Critical couplings of the well e^(−r) − e^(−3r/2)/2, from Birman–Schwinger traces

In the continuum in three dimensions, H = −∇² − g v(r) (ħ = 1, mass ½), with v(r) = e^(−r) − e^(−3r/2)/2. Bound states with ℓ = 0 appear at couplings g₁ < g₂ < …. Bound the first two from the sums Tₙ = Σⱼ gⱼ⁻ⁿ, then repeat for v multiplied by e^(−r) and for v multiplied by r.

Bounds are rounded outwards (lower ones down, upper ones up). Percentages come from the printed numbers.

At zero energy the reduced radial function obeys f″ = −g v f. Starting from f(∞) = 1, it is regular when the Jost function D(g) = f(0) vanishes. In f = Σ(−g)ⁿfₙ, with f₀ = 1, each fₙ₊₁ is v fₙ integrated twice from infinity. With D = Σ(−g)ⁿdₙ:

v f₀ = e^(−r) − e^(−3r/2)/2
f₁ = e^(−r) − 2e^(−3r/2)/9
d₁ = 1 − 2/9 = 7/9 ≈ 0.7777778
v f₁ = e^(−2r) − 13e^(−5r/2)/18 + e^(−3r)/9
f₂ = e^(−2r)/4 − 26e^(−5r/2)/225 + e^(−3r)/81
d₂ = 1/4 − 26/225 + 1/81 = 1189/8100 ≈ 0.1467901
v f₂ = e^(−3r)/4 − 433e^(−7r/2)/1800 + 142e^(−4r)/2025 − e^(−9r/2)/162
f₃ = e^(−3r)/36 − 433e^(−7r/2)/22050 + 71e^(−4r)/16200 − 2e^(−9r/2)/6561
d₃ = 1/36 − 433/22050 + 71/16200 − 2/6561 = 785621/64297800 ≈ 0.01221847
v f₃ = e^(−4r)/36 − 2957e^(−9r/2)/88200 + 11273e^(−5r)/793800 − 6551e^(−11r/2)/2624400 + e^(−6r)/6561
f₄ = e^(−4r)/576 − 2957e^(−9r/2)/1786050 + 11273e^(−5r)/19845000 − 6551e^(−11r/2)/79388100 + e^(−6r)/236196
d₄ = 1/576 − 2957/1786050 + 11273/19845000 − 6551/79388100 + 1/236196 ≈ 0.0005702699
d₅ ≈ 0.00001700650

Decimals are shown rounded, and later steps use unrounded values. D is the determinant Π(1 − g/gⱼ) of a positive kernel, so T₁ = d₁, T₂ = d₁T₁ − 2d₂, and so on by Newton's identities:

T₂ = 49/81 − 1189/4050 = 1261/4050 ≈ 0.3113580
T₃ = 8827/36450 − 8323/72900 + 785621/21432600 = 705787/4286520 ≈ 0.1646527
T₄ ≈ 0.12806319 − 0.04570428 + 0.00950326 − 0.00228108 ≈ 0.08958109
T₅ ≈ 0.04895060

Positivity means Tₙ^(−1/n) < g₁ < Tₙ₋₁/Tₙ. By Bonferroni's inequalities, the first zero of D cut off at order n is a lower bound for odd n and an upper one for even n. A validated node count gives 1.8283754 < g₁ < 1.8283755, and brackets give each printed bound's relative error, from the middle of that interval.

n | Tₙ^(−1/n) | Tₙ₋₁/Tₙ | zero at order n
1 | 1.28 (30%) | none | 1.28 (30%)
2 | 1.792 (2.0%) | 2.50 (37%) | 2.20 (20%)
3 | 1.8244 (0.22%) | 1.891 (3.4%) | 1.811 (0.95%)
4 | 1.82787 (0.028%) | 1.8381 (0.53%) | 1.82934 (0.053%)
5 | 1.828303 (0.0040%) | 1.8301 (0.094%) | 1.828338 (0.0020%)

Four traces also define a 2×2 Ritz problem, (T₁ − gT₂)(T₃ − gT₄) = (T₂ − gT₃)², or g² − 23.56146g + 39.83094 = 0. Its roots G₁ ≈ 1.83313 and G₂ ≈ 21.728 give g₁ ≤ 1.8332, 2.0 times closer than T₃/T₄, and g₂ ≤ 21.8. Taking G₂⁻⁴ ≈ 4.49×10⁻⁶ out of T₄ raises that trace's bound from 1.827872 to g₁ ≥ 1.827895, which removes 4.6% of its error. Taking G₁⁻² ≈ 0.29759 out of T₂ gives g₂ ≥ 8.5, which is 16% below the node count's g₂ ≈ 10.110.

For v multiplied by e^(−r):
v f₀ = e^(−2r) − e^(−5r/2)/2
f₁ = e^(−2r)/4 − 2e^(−5r/2)/25
d₁ = 1/4 − 2/25 = 17/100 = 0.17
v f₁ = e^(−4r)/4 − 41e^(−9r/2)/200 + e^(−5r)/25
f₂ = e^(−4r)/64 − 41e^(−9r/2)/4050 + e^(−5r)/625
d₂ = 1/64 − 41/4050 + 1/625 = 23009/3240000 ≈ 0.007101543
v f₂ = e^(−6r)/64 − 4649e^(−13r/2)/259200 + 1349e^(−7r)/202500 − e^(−15r/2)/1250
f₃ = e^(−6r)/2304 − 4649e^(−13r/2)/10951200 + 1349e^(−7r)/9922500 − 2e^(−15r/2)/140625
d₃ = 1/2304 − 4649/10951200 + 1349/9922500 − 2/140625 ≈ 0.0001312395
d₄ ≈ 1.361577×10⁻⁶
T₂ = 289/10000 − 23009/1620000 = 23809/1620000 ≈ 0.01469691
T₃ = 404753/162000000 − 391153/324000000 + 352121377/894348000000 ≈ 0.001684931
T₄ ≈ 0.0002864384 − 0.0001043708 + 0.00002231072 − 5.446307×10⁻⁶ ≈ 0.0001989320
Then g² − 106.9183g + 831.7067 = 0, so 8.4203 ≤ g₁ ≤ 8.447 and, from T₂, 38.3 ≤ g₂ ≤ 98.5.

For v multiplied by r:
v f₀ = r e^(−r) − r e^(−3r/2)/2
f₁ = (2 + r)e^(−r) − (8/27 + 2r/9)e^(−3r/2)
d₁ = 2 − 8/27 = 46/27 ≈ 1.703704
v f₁ = (2r + r²)e^(−2r) − (35r/27 + 13r²/18)e^(−5r/2) + (4r/27 + r²/9)e^(−3r)
f₂ = (7/8 + r + r²/4)e^(−2r) − (4672/16875 + 1324r/3375 + 26r²/225)e^(−5r/2) + (14/729 + 8r/243 + r²/81)e^(−3r)
d₂ = 7/8 − 4672/16875 + 14/729 = 2250223/3645000 ≈ 0.6173451
d₃ ≈ 0.09499466, d₄ ≈ 0.008050786
T₂ = 2116/729 − 2250223/1822500 = 337753/202500 ≈ 1.667916
T₃ = 7768319/2733750 − 51755129/49207500 + 25454565322687/89319288870000 ≈ 2.074846
T₄ ≈ 3.534922 − 1.029680 + 0.1618427 − 0.03220314 ≈ 2.634882
Then g² − 11.45486g + 8.387148 = 0, so 0.784897 ≤ g₁ ≤ 0.7862 and, from T₂, 4.47 ≤ g₂ ≤ 10.67.

In these two cases node counts give g₁ ≈ 8.4227 and 0.784995, and g₂ ≈ 45.622 and 5.2076, so g₂/g₁ goes from 5.53 to 5.42 and 6.63. Bargmann's 1/T₁ now falls short of g₁ by 30% and 25%, and T₂^(−1/2) by 2.1% and 1.4%.